The first gap of a non-separable two-dimensional optical lattice, without searching the zone

An atom in the infinite continuum has H = −(∂x² + ∂y²) + V, of period 2π in each coordinate, with

V = −1.5 C₁ − C₂ − 1.5 C₃ − 0.4 C₄ − C₅
C₁ = cos x
C₂ = cos y
C₃ = cos x cos y
C₄ = cos 2x cos y
C₅ = cos x cos 2y

All quantities are dimensionless, and Eₙ(k) is the nth Bloch level. Bound Δ = min E₂(k) − max E₁(k).

Bounds are rounded outwards (lower ones down, upper ones up). Percentages and bounds on Δ come from the printed numbers.

First compare with separable potentials. For factors in [−1, 1], a product falls short of 1 by at most the sum of their shortfalls, and is at most the mean of their squares. Both bounds are exact at the origin:

−1 + cos x + cos y ≤ C₃ ≤ 1/2 + (1/4) cos 2x + (1/4) cos 2y
−1 + cos 2x + cos y ≤ C₄ ≤ 1/2 + (1/4) cos 4x + (1/4) cos 2y
−1 + cos x + cos 2y ≤ C₅ ≤ 1/2 + (1/4) cos 2x + (1/4) cos 4y
V ≥ V₋ = −1.45 − 1.5 cos x − 0.625 cos 2x − 0.1 cos 4x − cos y − 0.475 cos 2y − 0.25 cos 4y
V ≤ V₊ = 2.9 − 4 cos x − 0.4 cos 2x − 2.9 cos y − cos 2y

Their bands are sums of one-dimensional bands, whose edges are periodic or antiperiodic levels. Leaving out the constants:

axis | V₋: band 1 starts above | V₋: band 2 starts above | V₊: band 1 ends below
x | −0.917 | 0.810 | −2.844
y | −0.500 | 0.688 | −2.224

So E₁ ≤ 2.9 − 2.844 − 2.224 = −2.168 and, exciting along y, E₂ ≥ −1.45 − 0.917 + 0.688 = −1.679. That proves Δ ≥ 0.489.

Next put walls at x, y = ±π. Every Bloch state is allowed by free (Neumann) walls, and every state within hard (Dirichlet) walls obeys any Bloch condition. So at all k, E₂ is at least the second free level N₂, and E₁ at most the first hard level D₁. The box's states separate by parity. Term by term, V ≥ v = −(1.5×1 + 1×1 + 1.5×1 + 0.4×1 + 1×1) = −5.4.

The factor cosⁿ(x/2) vanishes on the walls, and has ⟨−∂x²⟩ = n²/(8n − 4) and ⟨cos hx⟩ = n!²/[(n − h)!(n + h)!]. The product with n = 5 and 5 has kinetic energy 25/36 + 25/36, and ⟨C₁⟩ = 5/6, ⟨C₂⟩ = 5/6, ⟨C₃⟩ = 25/36, ⟨C₄⟩ = 25/63 and ⟨C₅⟩ = 25/63. So D₁ ≤ −2.291, which with the bound from V₋ gives Δ ≥ 0.612.

N₂ is the least of the second all-even free level and the other parities' lowest ones.

In large bases of sines and cosines, Ritz's method and a Schur complement, with V ≥ −5.4 on the omitted functions, give:

walls | first function | its energy | lowest level | second level
free | 1 | 0 | [−2.340, −2.339] | [0.793, 0.794]
free | sin(y/2) | 0.75 | [0.02600, 0.02601] | –
free | sin(x/2) | 1 | [0.036, 0.037] | –
free | sin(x/2) sin(y/2) | 1.375 | [1.126, 1.127] | –
hard | cos(x/2) cos(y/2) | −1.125 | [−2.33713, −2.33712] | –

So N₂ ≥ 0.02600, from the sin(y/2) level, D₁ ≤ −2.33712, and Δ ≥ 2.36312. Conversely, E₂ ≤ 0.02601 at k = (0, 1/2) and E₁ ≥ −2.33713 at (1/2, 1/2), so Δ ≤ 2.36314. Reflected in the walls, a box's states are Bloch states, and here the walls lose nothing within the precision. Smaller bases, with at least one function for each level, fall short of that upper bound on Δ as follows.

kinetic energy up to | free functions | N₂ ≥ | D₁ ≤ | Δ ≥ | relative shortfall | time
1 | 6 | −4.22 | −1.12 | −3.10 | 231% | 74 ms
2.5 | 13 | −2.60 | −2.00 | −0.60 | 125% | 61 ms
5 | 22 | −0.56 | −2.16 | 1.60 | 32% | 43 ms
10 | 39 | 0.000 | −2.321 | 2.321 | 1.8% | 52 ms
20 | 71 | 0.02576 | −2.33671 | 2.36247 | 0.028% | 39 ms
40 | 139 | 0.02600 | −2.33712 | 2.36312 | 0.00085% | 37 ms

Moving one pair of walls to 0 and 2π gives N₂ ≥ −2.339 and D₁ ≤ 0.057 for x; N₂ ≥ −2.339 and D₁ ≤ 0.047 for y. Each of these fails to separate the bands.